Raising a 2-RDM bound without knowing the answer: 5 electrons in 8 orbitals of ScC²⁺ at 3.25 Å

ScC²⁺, with its nuclei 3.25 Å apart along z. We keep 5 electrons in 8 atom-centred combinations of ROHF/def2-SVP orbitals of the quartet, and freeze the other 20. They are 1 = s(C), 2 = pz(C), 3 = dyz(Sc), 4 = py(C), 5 = dxz(Sc), 6 = px(C), 7 = s(Sc), 8 = dz²(Sc).

H = Σ h_pq E_pq + ½ Σ (pq|rs)(E_pq E_rs − δ_qr E_ps), where E_pq = a_p†a_q + b_p†b_q, and a and b annihilate up and down electrons. Our bounds are for this finite model, defined by these rounded integrals, with h_pq = h_qp, (pq|rs) = (qp|rs) = (rs|pq) and all others zero. Repulsion integrals under 2 were replaced by their mean field. All energies are in millihartree.
h11 = −2774, h22 = −2462, h33 = −1568, h44 = −2414, h55 = −1568, h66 = −2414, h77 = −1347, h88 = −1575, h12 = 20, h17 = −64, h18 = −38, h27 = 33, h28 = 23, h34 = 13, h56 = 13, h78 = −20
(11|11) = 595, (11|22) = 580, (11|33) = 176, (11|44) = 569, (11|55) = 176, (11|66) = 569, (11|77) = 159, (11|88) = 176, (22|22) = 632, (22|33) = 171, (22|44) = 547, (22|55) = 171, (22|66) = 547, (22|77) = 154, (22|88) = 171, (33|33) = 538, (33|44) = 167, (33|55) = 497, (33|66) = 167, (33|77) = 291, (33|88) = 518, (44|44) = 592, (44|55) = 167, (44|66) = 532, (44|77) = 153, (44|88) = 166, (55|55) = 538, (55|66) = 167, (55|77) = 291, (55|88) = 518, (66|66) = 592, (66|77) = 153, (66|88) = 166, (77|77) = 237, (77|88) = 292, (88|88) = 558
(12|12) = 116, (14|14) = 116, (16|16) = 116, (24|24) = 32, (26|26) = 32, (27|27) = 2, (28|28) = 2, (35|35) = 20, (37|37) = 11, (38|38) = 15, (46|46) = 30, (57|57) = 11, (58|58) = 15, (78|78) = 10
(11|12) = −18, (11|17) = 8, (11|18) = 6, (11|34) = −7, (11|56) = −7, (11|78) = 8, (22|12) = 29, (22|17) = 9, (22|18) = 7, (22|27) = 4, (22|34) = −8, (22|56) = −8, (22|78) = 8, (33|12) = −25, (33|17) = −3, (33|18) = −13, (33|27) = −5, (33|28) = 6, (33|34) = −6, (33|56) = −6, (33|78) = −9, (44|12) = 7, (44|17) = 8, (44|18) = 5, (44|27) = 2, (44|34) = −8, (44|56) = −7, (44|78) = 7, (55|12) = −25, (55|17) = −3, (55|18) = −13, (55|27) = −5, (55|28) = 6, (55|34) = −6, (55|56) = −6, (55|78) = −9, (66|12) = 7, (66|17) = 8, (66|18) = 5, (66|27) = 2, (66|34) = −7, (66|56) = −8, (66|78) = 7, (77|12) = −19, (77|17) = −3, (77|18) = −4, (77|27) = −3, (77|78) = −4, (88|12) = −27, (88|17) = −3, (88|18) = −15, (88|27) = −5, (88|28) = 7, (88|34) = −6, (88|56) = −6, (88|78) = −7
(12|27) = 6, (12|28) = 5, (12|34) = −2, (12|56) = −2, (12|78) = −3, (13|14) = −2, (14|23) = −3, (14|24) = 10, (14|37) = 4, (14|38) = 2, (14|47) = 3, (15|16) = −2, (16|25) = −3, (16|26) = 10, (16|57) = 4, (16|58) = 2, (16|67) = 3, (37|38) = 3, (57|58) = 3

We want a good lower bound on the energy E of the lowest quartet, and will compare with a trial state only at the end. The variational 2-RDM (two-electron reduced density matrix) lower bound, or bootstrap, is a semidefinite program. Its unknowns are the one- and two-body moments (expectation values), and it minimizes ⟨H⟩ under conditions that the true state meets. The moments that it finds, the minimizer, need not be those of any state. They can be taken real, and averaged over spin rotations and the changes of orbitals' signs that leave H unchanged. For an open shell, averaging over rotations makes the program smaller but the bound weaker. We start with the sum rules ⟨N⟩ = 5, ⟨E_pq N⟩ = 5⟨E_pq⟩ and ⟨S²⟩ = 15/4, and with ⟨O†O⟩ ≥ 0 for every O that removes two electrons (the P condition), adds two (Q) or moves one (G). At each step we try further conditions, going on to larger ones, up to a limit, if none gains much. We shortlist them by their results, and from that list keep the cheapest that gains at least two thirds as much as the best.

For orbital 1, say, α1 = a1†a1, β1 = b1†b1, α1′ = 1 − α1, n1 = E11, m1 = 2 − n1, q1 = n1 − 1, S1 is its spin, and z1 and s1 project on zero and single occupation. Numbers are computed in floating point unless they are called proved. Proved bounds are rounded outwards. Unproved energies and gains can be off by 1 in their last digit, as we round them so that they add up. Working uses the printed numbers, an expectation value given without working uses the unrounded moments, and a 0 may be a small number rounded.

Step 1. P, Q and G give −8223.055. We show a few of the moments, rounded, in units of 10⁻⁴.
moment | meaning | minimizer
q3 | excess electrons in dyz(Sc) | −5520
q5 | excess electrons in dxz(Sc) | −5520
q4 | excess electrons in py(C) | −4494
q3q6 | excess electrons in dyz(Sc) times excess electrons in px(C) | 3403
q4q5 | excess electrons in py(C) times excess electrons in dxz(Sc) | 3403
q3n8 | excess electrons in dyz(Sc) times electrons in dz²(Sc) | −3231
S2·S4 | spin correlation of pz(C) and py(C) | 994
S2·S6 | spin correlation of pz(C) and px(C) | 994
S2·S3 | spin correlation of pz(C) and dyz(Sc) | 851
E41² | a pair from s(C) to py(C) | −2551
E61² | a pair from s(C) to px(C) | −2551
E81E43 | electrons from s(C) to dz²(Sc) and from dyz(Sc) to py(C) | 2085

Erdahl's T1 condition is ⟨O†O + OO†⟩ ≥ 0 for any sum O of products of three annihilators. The three-body terms cancel. T2 is like T1, but for products of a creator followed by two annihilators. The negative eigenvalues of the whole T1 matrix, over spin orbitals, add up to −4285 in those units, with most weight on products of the orbitals 146 (20%), 128 (11%), 124 (10%) and 126 (10%). Those of T2 add up to −17440, led by 1†18 (8%), 1†12 (7%), 1†14 (5%) and 1†16 (5%).

To find the numbered tests, we scan thousands of simple inequalities at the minimizer, and pick a few that it breaks, favouring short ones with a large estimated gain.

(1) X = m1 − q2 − q4 − q6 − 1, or 4 less the electrons in s(C), pz(C), py(C) and px(C), takes integer values, so X² ≥ X.
⟨X⟩ = ⟨m1 − q2 − q4 − q6 − 1⟩ = 2259 − (−1953) − (−4494) − (−4494) − 10000 = 3200
⟨X²⟩ = ⟨4 − m1 + 2 q2 + 2 q4 + 2 q6 + 2 z1 − s2 − s4 − s6 − 2 m1q2 − 2 m1q4 − 2 m1q6 + 2 q2q4 + 2 q2q6 + 2 q4q6⟩ = 40000 − 2259 + 2(−1953) + 2(−4494) + 2(−4494) + 2(876) − 7925 − 5107 − 5107 − 2(116) − 2(419) − 2(419) + 2(431) + 2(431) + 2(1199) = 1686
⟨½X(X − 1)⟩ = ½(1686) − ½(3200) = −757, which is impossible.

(2) The spin of py(C) can couple to s(C) only while that holds one electron, and S1·S4 is −¾ in a singlet and ¼ in a triplet. So S1·S4 ≤ ¼ s1.
⟨¼ s1 − S1·S4⟩ = ¼(507) − 370 ≈ −243, which is impossible.

Braces limit O to some orbitals. Three sets in braces give the orbitals for each of O's three factors. Doublet or quartet limits O to that spin. We can ask that a few orbitals have a positive reduced density matrix, with only the electron numbers and spins that the other orbitals can complete. Its higher moments are new unknowns, shared with any other condition on those orbitals.
A condition's cost is its number of Lagrange multipliers: one for an equation or inequality, and r(r + 1)/2 for each spin block with r rows, which makes 6304 for P, Q and G. Its least eigenvalue is that of its matrix at the current minimizer, in the moments' units, with a row for each distinct product of operators. Its gain is the rise in the bound when we add it and solve again. A density matrix has a row for each allowed state. Higher moments are chosen to make the least eigenvalue as large as possible, even where kept conditions share them.
To search for good orbitals for a type of condition, we estimate the gains of many choices, solve with up to three of the most promising, and list the best. Other candidates may just take the orbitals of a numbered test. In all we solve with 13 conditions, and list 9.
condition | cost | least eigenvalue | gain
(1) alone | 1 | – | 16.752
(2) alone | 1 | – | 2.151
density matrix of {1,4} | 14 | −121 | 2.739
density matrices of {1,2,4}, {1,2,6} and {1,2,7} | 231 | −57 | 12.256
T2 on {1,2,4} | 423 | −427 | 4.158
density matrix of {1,2,4,7} | 438 | −20 | 10.000
density matrix of {1,2,4,6} | 438 | −18 | 30.770
T1 on {1,2,4,6,7} | 875 | −260 | 5.059
doublet T1 on {1,7,8}{1,2,4,6}{1,2,4,6} | 990 | −309 | 6.071
We keep the density matrix of {1,2,4,6}, and the bound rises to −8192.285.

Step 2. The unit is now 10⁻³. From here on we mostly pick moments that have changed a lot, or that a test below depends on.
moment | meaning | last minimizer | minimizer
m1 | holes in s(C) | 226 | 135
n8 | electrons in dz²(Sc) | 382 | 269
S2·S8 | spin correlation of pz(C) and dz²(Sc) | −53 | 9
E71 | an electron from s(C) to s(Sc) | 184 | 265
E72 | an electron from pz(C) to s(Sc) | −108 | −179

The negative eigenvalues of T1 add up to −124, led by 146 (13%), 124 (12%), 126 (12%) and 144 (10%). Those of T2 add up to −515, led by 1†12 (7%), 1†14 (7%), 1†16 (7%) and 1†18 (5%).

We solve with 20 conditions, and list 12. From a long list like this one we also drop some at random, but never the best of all.
condition | cost | least eigenvalue | gain
(1) alone | 1 | – | 0.000
density matrices of {1,2,7}, {1,2,8}, {1,4,7} and {1,6,7} | 308 | −0.99 | 0.900
T2 on {1,4,7} | 423 | −4.6 | 0.081
density matrix of {1,2,7,8} | 438 | −0.74 | 1.863
doublet T1 on {4,6}{2,4,6}{1,5,7,8} | 528 | −7.5 | 0.795
T1 on {1,4,6,7,8} | 875 | −7.3 | 0.625
density matrices of {1,2,7,8} and {1,4,7,8} | 876 | −0.74 | 2.453
T1 on {1,2,4,6,7,8} | 2695 | −7.4 | 1.004
T1 on {1,2,4,6}{1,2,4,5,6}{1,2,4,7,8} | 3951 | −8.4 | 1.170
quartet T2 on {1,2,4,5,7,8}†{1,3,4,7,8}{2,3,4,7,8} | 4095 | −2.8 | 0.175
doublet T1 on {1,2,4}{1,4,6,7,8}{2,3,4,5,6,7,8} | 6555 | −8.4 | 1.452
T1 on {1,2,4,5,6,7,8} | 6958 | −8.5 | 1.370
The last addition has cut the gain of (1) from 16.752 to 0.000. We keep the density matrix of {1,2,7,8}, and the bound rises to −8190.422.

Step 3.
moment | meaning | last minimizer | minimizer
n8 | electrons in dz²(Sc) | 269 | 226
q6 | excess electrons in px(C) | −427 | −439
q3q5 | excess electrons in dyz(Sc) times excess electrons in dxz(Sc) | 203 | 158
E72 | an electron from pz(C) to s(Sc) | −179 | −191
E81q6 | an electron from s(C) to dz²(Sc), times excess electrons in px(C) | −81 | −85

The negative eigenvalues of T1 add up to −103, led by 146 (18%), 144 (14%), 166 (14%) and 124 (8%). Those of T2 add up to −465, led by 1†14 (6%), 1†16 (6%), 2†14 (3%) and 2†16 (3%).

(3) This tests the amplitude for moving an electron from s(C) to s(Sc) with the T1 operators u = a1a6b6, v = a1a4b4, w = a6b6a7 and x = a6b6a8, writing (u,v) for ⟨u†v + vu†⟩.
(u,u) = ⟨α1α6β6 + α1′α6′β6′⟩ = ⟨½ + ½ q6 − ½ s6 − ½ m1q6⟩ = 500 + ½(−439) − ½(533) − ½(10) = 9
(v,v) = ⟨α1α4β4 + α1′α4′β4′⟩ = ⟨½ + ½ q4 − ½ s4 − ½ m1q4⟩ = 500 + ½(−439) − ½(533) − ½(10) = 9
(w,w) = ⟨α6β6α7 + α6′β6′α7′⟩ = ⟨½ − ½ q6 − ½ s6 + ½ q6n7⟩ = 500 − ½(−439) − ½(533) + ½(−42) = 432
(x,x) = ⟨α6β6α8 + α6′β6′α8′⟩ = ⟨½ − ½ q6 − ½ s6 + ½ q6n8⟩ = 500 − ½(−439) − ½(533) + ½(−54) = 426
(u,v) = ⟨a6†b6†b4a4⟩ = ⟨½ E64²⟩ = ½(6) = 3
(u,w) = ⟨−a7†a1 + a7†a1α6 + a7†a1β6⟩ = ⟨½ E71q6⟩ = ½(−120) = −60
(u,x) = ⟨−a8†a1 + a8†a1α6 + a8†a1β6⟩ = ⟨½ E81q6⟩ = ½(−85) = −42.5
(v,w) = 0
(v,x) = 0
(w,x) = ⟨−a8†a7 + a8†a7α6 + a8†a7β6⟩ = ⟨½ E87q6⟩ = ½(−28) = −14
For O = 14u − 3v + 2w + x, (O,O) = 196(9) + 9(9) + 4(432) + 426 − 84(3) + 56(−60) + 28(−42.5) − 12(0) − 6(0) + 4(−14) = −859, which is impossible.

We solve with 9 conditions, and list 8.
condition | cost | least eigenvalue | gain
(3) alone | 1 | – | 0.075
T1 on {4,6}{4,6}{1,7,8} | 84 | −6.8 | 0.608
density matrices of {1,3,4}, {1,4,7}, {1,5,6} and {1,6,7} | 308 | −0.77 | 0.459
density matrix of {1,6,7,8} | 438 | −0.38 | 0.590
density matrices of {1,2,7,8} and {1,4,7,8} | 876 | −0.38 | 0.590
doublet T1 | 14196 | −12 | 1.507
all of T1 | 15792 | −12 | 1.507
quartet T2 | 25200 | −2.3 | 0.103
We keep doublet T1, and the bound rises to −8188.915.

We stop here, as the conditions' gains have become small next to their total so far.

How much is still missing? The bound has risen by 34.140, while the sum of T2's negative eigenvalues, in units of 10⁻³, has gone from −1744 to −233. But that sum can't see what T2 itself misses, so a small one doesn't mean a small gap. To know, we need an upper bound.
A configuration lists the number of electrons in each orbital. The upper bound comes from a trial state, here the lowest quartet eigenvector, at −8182.020. Its main configurations, with their weights rounded down, are 21011000 38.1%, 21100100 38.1%, 20010101 5.9%, 20011010 2.3%, 20100110 2.3%, 20011001 1.7%. So the gap was 41.035 and is now 6.895, with 83% of it closed.

T2′ extends T2 by letting each of its two squares add its own single annihilators, on any of the same orbitals, to O.
These three additions cost 15072. Leaving out each addition in turn would lose 20.310, 1.620 and 1.507. For comparison, P, Q and G would leave 33.426 with all of T1 at a cost of 15792, or 21.664 with all of T2′ at a cost of 164856.

For the member of the multiplet with Sz = S, which S₊ annihilates, instead of the average over rotations, P, Q and G alone would cost 18200 and leave an energy gap of 19.524.

For the conditions that we kept, the Lagrange multipliers write H as a constant plus terms with nonnegative expectation values (a sum-of-squares certificate, too long to print). Rounding them and the trial state, checking in exact arithmetic and rounding the result outwards proves −8188.916 ≤ E ≤ −8182.019.
Evaluating the certificate in the trial state shows where the remaining gap is, rounded so as to add up: 0.475 in P, 0.127 in Q, 3.149 in G, 1.813 in the density matrix of {1,2,4,6}, 0.217 in the density matrix of {1,2,7,8} and 1.114 in doublet T1.